A ring of 25 squares around 1/10 of a flux quantum

· · A B C · ·
· D E F G H ·
I J K ○ ○ L M
N O P Q R S T
U V W X · Y ·

A flux f = 1/10 threads the hole ○, and the lettered unit squares are field-free, with Neumann walls. Bound the lowest eigenvalue λ₁ of the continuum magnetic Laplacian.

Bounds, including those on the difference between two levels, are rounded outwards (lower ones down, upper ones up). Gaps and that difference come from the printed bounds.

For an upper bound, let ψ have constant modulus, and let its phase change only across the strips from the hole to the outside: R of length 1; BF, CG, LM and QX of length 2; IJK of length 3. They add like resistors, to Σ1/length = 10/3, so λ₁ ≤ (π/5)²/(25×10/3) ≤ 0.00474.

From below, split ψ into its means on the squares and a remainder, which costs at least π². That gives 1/λ₁ ≤ 1/a + 1/π², where a is the lowest level of the squares' graph Laplacian, with the phase π/5 on PQ and WX. Less 0.00196, that matrix has these Gaussian pivots:

square | neighbours | diagonal | pivot
A | B E | 1.99804 | 1.998
B | A C F | 2.99804 | 2.498
C | B G | 1.99804 | 1.598
D | E J | 1.99804 | 1.998
E | A D F K | 3.99804 | 2.872
F | B E G | 2.99804 | 1.953
G | C F H | 2.99804 | 1.494
H | G L | 1.99804 | 1.329
I | J N | 1.99804 | 1.998
J | D I K O | 3.99804 | 2.857
K | E J P | 2.99804 | 1.867
L | H M S | 2.99804 | 2.220
M | L T | 1.99804 | 1.548
N | I O U | 2.99804 | 2.382
O | J N P V | 3.99804 | 2.901
P | K O Q W | 3.99804 | 2.859
Q | P R X | 2.99804 | 2.648
R | Q S | 1.99804 | 1.620
S | L R T Y | 3.99804 | 2.783
T | M S | 1.99804 | 0.747
U | N V | 1.99804 | 1.450
V | O U W | 2.99804 | 1.515
W | P V X | 2.99804 | 1.465
X | Q W | 1.99804 | 0.316
Y | S | 0.99804 | 8.5×10⁻⁵

All 25 are positive, so a > 0.00196 and λ₁ ≥ 0.00195. On Crouzeix–Raviart triangles of diameter h:

h | edges | Liu's bound | linear Ritz | gap/Ritz | time
1 | 166 | 0.00215 | 0.00281 | 23% | 20 ms
1/2 | 632 | 0.00232 | 0.00259 | 10% | 40 ms
1/4 | 2464 | 0.00240 | 0.00251 | 4.4% | 60 ms
1/8 | 9728 | 0.002432 | 0.002475 | 1.7% | 0.3 s

Given Liu's bound on a higher level, Lehmann–Goerisch with quartic elements encloses two.

f | graph bound | given | λ₁ | λ₂ | strips' bound
1/10 | 0.00195 | λ₃ ≥ 0.297 | 0.002453 to 0.002454 | 0.1677 to 0.1678 | 3π²/6250 ≤ 0.00474
1/5 | 0.00773 | λ₃ ≥ 0.316 | 0.009680 to 0.009682 | 0.1455 to 0.1456 | 6π²/3125 ≤ 0.0190
3/10 | 0.0167 | λ₃ ≥ 0.336 | 0.02116 to 0.02118 | 0.1198 to 0.1199 | 27π²/6250 ≤ 0.0427
2/5 | 0.0278 | λ₃ ≥ 0.351 | 0.03524 to 0.03525 | 0.09617 to 0.09618 | 24π²/3125 ≤ 0.0758
9/20 | 0.0324 | λ₃ ≥ 0.355 | 0.04141 to 0.04142 | 0.08750 to 0.08752 | 243π²/25000 ≤ 0.0960
1/2 | 0.0345 | λ₃ ≥ 0.356 | 0.04411 to 0.04412 | 0.08396 to 0.08398 | 3π²/250 ≤ 0.119

At f = 1/2 they avoid crossing by 0.0398 to 0.0399, and the lower quartic state has these probabilities, in percent and uncertified:

   ·    ·  4.6  3.7  2.7    ·    ·
   ·  6.1  5.1  3.6  1.9  0.6    ·
 7.2  6.6  5.8    ○    ○  0.1 <0.1
 7.4  6.9  5.8  4.1  1.6  0.3  0.1
 7.5  7.0  6.0  4.9    ·  0.4    ·